Cutting a ring of 11 sites into fragments: lower bounds in the Hubbard model

The 11 sites have one orbital each, and the 11 bonds are 1–2–…–11 and 1–11. The Hamiltonian is H = −t Σ hᵢⱼ + U Σ nᵢ↑nᵢ↓, where hᵢⱼ = Σσ (c†ᵢσ cⱼσ + h.c.) hops along a bond. Here t = −1 and U = 3, so energies are in units of |t|.

We bound E₀, the lowest energy of this finite lattice model with six electrons, using interacting pieces of at most four sites.

Bounds are rounded outwards (lower ones down, upper ones up, after a tiny safety margin that can shift even round values), unless marked “about”. Gaps and percentages come from the printed numbers.

From above, the best determinant found, which breaks spin symmetry with |n↑ − n↓| up to 0.40, gives −8.164 and a Lanczos vector of spin 1 over 27,225 determinants gives E₀ ≤ −8.826, with a hopping energy of −9.75. For a lower bound, put xᵢ = nᵢ − 1 and qᵢ = xᵢ²/2. Since Σxᵢ = −5, the on-site terms equal 3Σqᵢ − 7.5, and any multiple μ(Σxᵢ + 5) can be subtracted. If H is cut into pieces, E₀ is at least the sum of their lowest eigenvalues, each taken over all electron numbers N and spins S (Anderson's bound).

Start with the bonds. Each term is shared equally among those of the 11 pieces that contain it. Here μ = −2.4, which leaves a constant of 4.5. Like pieces share a row.

piece | how many | N, S | energy ≥
h₁₂ + 1.5(q₁ + q₂) + 1.2(x₁ + x₂) | 11 | 1, 1/2 | −1.451

So E₀ ≥ 4.5 − 11×1.451 = −11.461.

The next table tunes the shares, then adds a free-electron piece that spans the whole graph (its minimum is −Σ|one-electron levels|), and then lets overlapping pieces trade terms Sᵢ·Sⱼ, xᵢxⱼ and longer hops that cancel in the sum. Each entry has its own tuned μ.

pieces | how many | sites in each | equal | tuned | free piece | trades | gap/hopping energy | seconds
bonds | 11 | 2 | −11.39 | −11.39 | −10.29 | −10.29 | 15% | 0.08
stars (a site and its neighbours) | 11 | 3 | −10.81 | −10.36 | −9.90 | −9.47 | 6.6% | 0.1
connected sets of four | 11 | 4 | −10.37 | −9.93 | −9.73 | −9.33 | 5.2% | 0.2

For the connected sets of four, the three steps remove 28%, 13% and 26% of the equal shares' gap. Without the free piece, the tuned bonds and stars do worse than simply dropping U, which gives about −10.30.

Here is a whole certificate on the connected sets of four, with the shares from the column “trades” rounded. Here μ = −2.21, which leaves a constant of 3.55. Copies are images under the symmetries of H. A piece's slack is its mean in the symmetry-averaged trial state less its bound.

piece | copies | N, S | energy ≥ | slack
0.3(h₁₂ + h₃₄) + 0.04(h₁₃ + h₂₄) − 0.06h₁₄ + 0.34h₂₃ + 0.23(q₁ + q₄) + 1.27(q₂ + q₃) + 0.18(x₁ + x₄) + 0.94(x₂ + x₃) − 0.11(x₁x₂ + x₃x₄) + 0.22x₂x₃ | 11 | 2, 1 | −1.079 | 0.043
0.06(h₁₂ + h₁₄ + h₁₉ + h₁,₁₁ + h₂₃ + h₂₅ + h₂,₁₀ + h₃₄ + h₃₆ + h₃,₁₁ + h₄₅ + h₄₇ + h₅₆ + h₅₈ + h₆₇ + h₆₉ + h₇₈ + h₇,₁₀ + h₈₉ + h₈,₁₁ + h₉,₁₀ + h₁₀,₁₁) − 0.08(h₁₃ + h₁,₁₀ + h₂₄ + h₂,₁₁ + h₃₅ + h₄₆ + h₅₇ + h₆₈ + h₇₉ + h₈,₁₀ + h₉,₁₁) − 0.03(x₁ + x₂ + x₃ + x₄ + x₅ + x₆ + x₇ + x₈ + x₉ + x₁₀ + x₁₁) | 1 | free | −1.154 | 0.176

So E₀ ≥ 3.55 − 11×1.079 − 1.154 = −9.473. The slacks of all copies add up to 0.649, which is this certificate's gap up to rounding, and 73% of that lies in the piece on {1, 2, 3, 4} and its images. The best entry in the table of all the cuts gives −9.33 ≤ E₀ ≤ −8.826.